12 repelling beads joined by 11 springs into a tree

Classical beads a to l move in three dimensions. Each of the springs ab, bc, bj, bk, bl, cd, cf, ch, ci, de, fg has the energy r²/2, and each of the 66 pairs of beads adds 1/r, r being their distance. Springs can cross. Enclose the lowest energy E₀.

Bounds are rounded outwards (lower ones down, upper ones up), the best c down, and energies in other dimensions up. Unless stated otherwise, gaps come from the printed bounds.

For any w > 0, 1/r ≥ m(w) − wr²/2 with m = (3/2)w^(1/3), and equality at w = 1/r³. Giving each pair a weight w leaves Σ m(w) plus a quadratic form in the positions, with the matrix Ω = L − L(w), where L is the springs' graph Laplacian and L(w) that of the weights. So Ω ⪰ 0 proves E₀ ≥ Σ m(w).

Equal weights. The degrees are 1, 5, 5, 2, 1, 2, 1, 1, 1, 1, 1, 1, and det(λ − L) = λ(λ − 1)⁴(λ² − 3λ + 1)(λ⁵ − 15λ⁴ + 74λ³ − 135λ² + 79λ − 12). Its lowest nonzero root, 0.2341, must cover the eigenvalue 12w of L(w), so w = 0.0195 (rounded down) and E₀ ≥ 26.64.

Paths. There are 11, 22, 24, 9 pairs at graph distances D = 1, 2, 3, 4. Try w = c/D³. By Cauchy–Schwarz a pair's r² is at most D times the sum of r² along a shortest path, so it loads each spring there by c/D², shared equally among such paths. The loads, divided by c, are
bc: 1 + 8/4 + 18/9 + 8/16 = 5.5
cd cf: 1 + 5/4 + 9/9 + 5/16 = 3.5625
ch ci: 1 + 4/4 + 6/9 = 2.6667
ab bj bk bl: 1 + 4/4 + 4/9 + 2/16 = 2.5694
de fg: 1 + 1/4 + 4/9 + 5/16 = 2.0069
Loads up to 1 keep Ω ⪰ 0, so c ≈ 0.1818. The unrounded c gives m ≈ 0.8498, 0.4249, 0.2833, 0.2124 and E₀ ≥ 27.40. Testing Ω directly allows c = 0.3039, for 32.52.

Free weights. E is convex in the Gram matrix of the beads, so its minimum in 11 dimensions is easy to find, and its unrounded distances give the best w, here rounded down.
pairs | D | r | w | m | r in 3D
ab bj bk bl | 1 | 1.378 | 0.382 | 1.0884 | 1.38
bc | 1 | 2.222 | 0.091 | 0.6747 | 2.26
cd cf | 1 | 1.664 | 0.216 | 0.9000 | 1.69
ch ci | 1 | 1.343 | 0.413 | 1.1171 | 1.30
de fg | 1 | 1.231 | 0.536 | 1.2185 | 1.23
ac cj ck cl | 2 | 3.107 | 0.0333 | 0.4826 | 3.15
aj ak al jk jl kl | 2 | 1.998 | 0.125 | 0.7500 | 1.73–2.45
bd bf | 2 | 3.397 | 0.0255 | 0.4415 | 3.56
bh bi | 2 | 2.884 | 0.0416 | 0.5197 | 2.75
ce cg | 2 | 2.894 | 0.0412 | 0.5181 | 2.92
df | 2 | 2.543 | 0.0608 | 0.5898 | 2.66
dh di fh fi | 2 | 2.227 | 0.0905 | 0.6735 | 2.05
hi | 2 | 2.067 | 0.113 | 0.7252 | 2.58
ad af dj dk dl fj fk fl | 3 | 4.165 | 0.0138 | 0.3598 | 4.06–4.60
ah ai hj hk hl ij ik il | 3 | 3.671 | 0.0202 | 0.4085 | 3.22–3.85
be bg | 3 | 4.489 | 0.011 | 0.3336 | 4.68
dg ef | 3 | 3.566 | 0.022 | 0.4203 | 3.70
eh ei gh gi | 3 | 3.281 | 0.0283 | 0.4571 | 3.10
ae ag ej ek el gj gk gl | 4 | 5.179 | 0.00719 | 0.2895 | 5.01–5.74
eg | 4 | 4.405 | 0.0116 | 0.3396 | 4.57
Ω has the diagonal 0.127, 3.225, 3.435, 0.904, 0.293, 0.904, 0.293, 0.114, 0.114, 0.127, 0.127, 0.127, and exact elimination finds only the positive pivots 0.127, 0.225, 0.945, 0.620, 0.004, 0.108, 0.0006, 0.0006, 0.0004, 0.002, 0.001. So E₀ ≥ 37.03. Weights of 14 digits (0.02 s) give 37.05, and with the best of 150 descents in 3D,
37.05 ≤ E₀ ≤ 37.32.

Relative to the upper bound, the gap is 29% with equal weights, 27% with paths, 13% with the best c and 0.72% with free weights. The relaxed optimum spans 7 dimensions (numerically), with Σx² = 39.3, 12.9, 3.31, 2.14, 2.00, 2.00, 2.00 along its principal axes. The trial has Σx² = 42.6, 17.0, 6.31. Of the gap, from unrounded values, 0.1% is the quadratic form Ω, and the tangents lose 99.9%, led by the rows of aj (48.2%), hi (14.6%) and ah (11.7%). The best energies found in 1D (51.34) and in 2D (38.27) obey the same bound.